The order of the low levels of BeH₃⁵⁺ (line with spacings R, 3R/2 and R, R = 1.25 bohr)

Two electrons move in the continuum around fixed nuclei: Be, H(1), H(2) and H(3) lie on a line in that order, with spacings R, 3R/2 and R, where R = 1.25. In atomic units Ĥ = h₁ + h₂ + 1/r₁₂, with h = −∇²/2 − 4/r_Be − 1/r_H(1) − 1/r_H(2) − 1/r_H(3). Energies omit the nuclear repulsion, 1/1.25 + 4/1.25 + 1/1.875 + 1/3.125 + 4/3.125 + 4/4.375 ≈ 7.048. The point group is C∞v, of whose rotations about the z axis only multiples of 45° are used to sort the states. Levels are numbered 1¹Σ⁺, 2¹Σ⁺, … in each sector. How much of their order can be proved?

Bounds are rounded outwards (lower ones down, upper ones up). Gaps come from the printed numbers.

The states of h below −1.47 are counted by the eigenvalues above 1 of its Birman–Schwinger kernel. Expanding that in 1540 Sturmians, with a bound on the rest, shows that eigenvalue number 19 is at most 0.978, so there are only 18: 8×σ + 4×π + δ. Gaussian orbitals |i⟩ approximate those, and 5×σ + δ + 2×π more allow for correlation. Bounds on their residuals prove h ≥ Σ eᵢ|i⟩⟨i| − 1.47(1 − P), where P projects on all 29. These are the main ones used below, with their radius about the centre of charge, their mean inverse distance from each kind of centre (which shows where they sit) and their e:

orbital | √⟨r²⟩ | ⟨1/r_Be⟩ | ⟨1/r_H(1)⟩ | ⟨1/r_H(2)⟩ | ⟨1/r_H(3)⟩ | e
1σ | 1.31 | 4.00 | 0.81 | 0.32 | 0.23 | −9.360
2σ | 1.03 | 0.99 | 1.53 | 0.49 | 0.30 | −4.016
1π | 1.65 | 1.04 | 0.72 | 0.33 | 0.24 | −3.225
3σ | 2.21 | 0.82 | 0.55 | 0.60 | 0.40 | −2.971
4σ | 2.2 | 0.64 | 0.53 | 0.91 | 0.60 | −2.922
5σ | 2.4 | 0.55 | 0.66 | 0.63 | 0.77 | −2.208
2π | 2.1 | 0.52 | 0.59 | 0.49 | 0.34 | −2.137

Without repulsion a configuration has its bare energy, the sum of its e. A state with an electron outside P is only known to lie above −9.360 − 1.47 = −10.830, a ceiling on every bound from these orbitals. Bazley's projection restores part of the repulsion: by Cauchy–Schwarz, 1/r₁₂ is at least the operator that is (Q r₁₂ Q)⁻¹ on a set Q of configurations and 0 elsewhere, so that replacement lowers every level. Here Q holds all 841 products, and the true Ĥ in the same space gives upper bounds (13 s). Each gap is relative to the level's distance below the one-electron ion at −9.355.

level | leading configuration (uncertified) | its bare energy | lower | upper | gap
1¹Σ⁺ | (1σ)² 98% | −9.360 − 9.360 = −18.720 | −16.594 | −16.357 | 3.4%
1³Σ⁺ | 1σ 2σ 95% | −9.360 − 4.016 = −13.376 | −12.595 | −12.577 | 0.56%
2¹Σ⁺ | 1σ 2σ 90% | −9.360 − 4.016 = −13.376 | −12.518 | −12.476 | 1.3%
2³Σ⁺ | 1σ 4σ 62% | −9.360 − 2.922 = −12.282 | −11.931 | −11.914 | 0.66%
3¹Σ⁺ | 1σ 4σ 55% | −9.360 − 2.922 = −12.282 | −11.910 | −11.884 | 1.0%
1³Π | 1σ 1π 94% | −9.360 − 3.225 = −12.585 | −11.731 | −11.708 | 0.98%
1¹Π | 1σ 1π 90% | −9.360 − 3.225 = −12.585 | −11.666 | −11.628 | 1.7%
3³Σ⁺ | 1σ 3σ 61% | −9.360 − 2.971 = −12.331 | −11.535 | −11.512 | 1.1%
4¹Σ⁺ | 1σ 3σ 56% | −9.360 − 2.971 = −12.331 | −11.451 | −11.395 | 2.7%
4³Σ⁺ | 1σ 5σ 85% | −9.360 − 2.208 = −11.568 | −11.128 | −11.081 | 2.7%
5¹Σ⁺ | 1σ 5σ 81% | −9.360 − 2.208 = −11.568 | −11.101 | −11.031 | 4.2%
2³Π | 1σ 2π 87% | −9.360 − 2.137 = −11.497 | −11.041 | −11.017 | 1.4%
2¹Π | 1σ 2π 82% | −9.360 − 2.137 = −11.497 | −11.026 | −10.995 | 1.9%

The same calculation puts every other level at −10.883 or above, so exactly 5·1 + 2·2 + 4·3 + 2·6 = 33 states lie lower, counting each level's spin and spatial degeneracy. The proved order is 1¹Σ⁺ < 1³Σ⁺ < 2¹Σ⁺ < 2³Σ⁺ < 3¹Σ⁺ < 1³Π < 1¹Π < 3³Σ⁺ < 4¹Σ⁺ < {4³Σ⁺, 5¹Σ⁺, 2³Π, 2¹Π}, with chains of overlapping enclosures in braces. Within braces, 4³Σ⁺ lies below 2³Π and 2¹Π; 5¹Σ⁺ lies below 2¹Π. Repulsion puts 3¹Σ⁺ below 1¹Π, although 1σ 4σ starts 0.303 above 1σ 1π.

Separate Temple–Lehmann bounds with correlated Gaussians narrow 1¹Σ⁺ to [−16.3719380, −16.3719229], 1³Σ⁺ to [−12.581164, −12.580762] and 1³Π to [−11.713888, −11.713264].

Where one configuration makes up at least half of both a triplet and a singlet of the same symmetry, the best of these enclosures test Hund's rule. The means are those of the pure configuration in each spin:

configuration | levels | ⟨r₁₂⟩ | ⟨1/r₁₂⟩ | singlet − triplet | lower level
1σ 2σ | 1³Σ⁺, 2¹Σ⁺ | 1.40, 1.34 | 0.845, 0.997 | [0.062762, 0.105164] | triplet
1σ 4σ | 2³Σ⁺, 3¹Σ⁺ | 2.59, 2.58 | 0.517, 0.602 | [0.004, 0.047] | triplet
1σ 1π | 1³Π, 1¹Π | 1.29, 1.22 | 0.935, 1.08 | [0.047264, 0.085888] | triplet
1σ 3σ | 3³Σ⁺, 4¹Σ⁺ | 1.98, 1.94 | 0.705, 0.821 | [0.061, 0.140] | triplet
1σ 5σ | 4³Σ⁺, 5¹Σ⁺ | 2.88, 2.87 | 0.505, 0.555 | [−0.020, 0.097] | undecided
1σ 2π | 2³Π, 2¹Π | 2.44, 2.43 | 0.505, 0.530 | [−0.009, 0.046] | undecided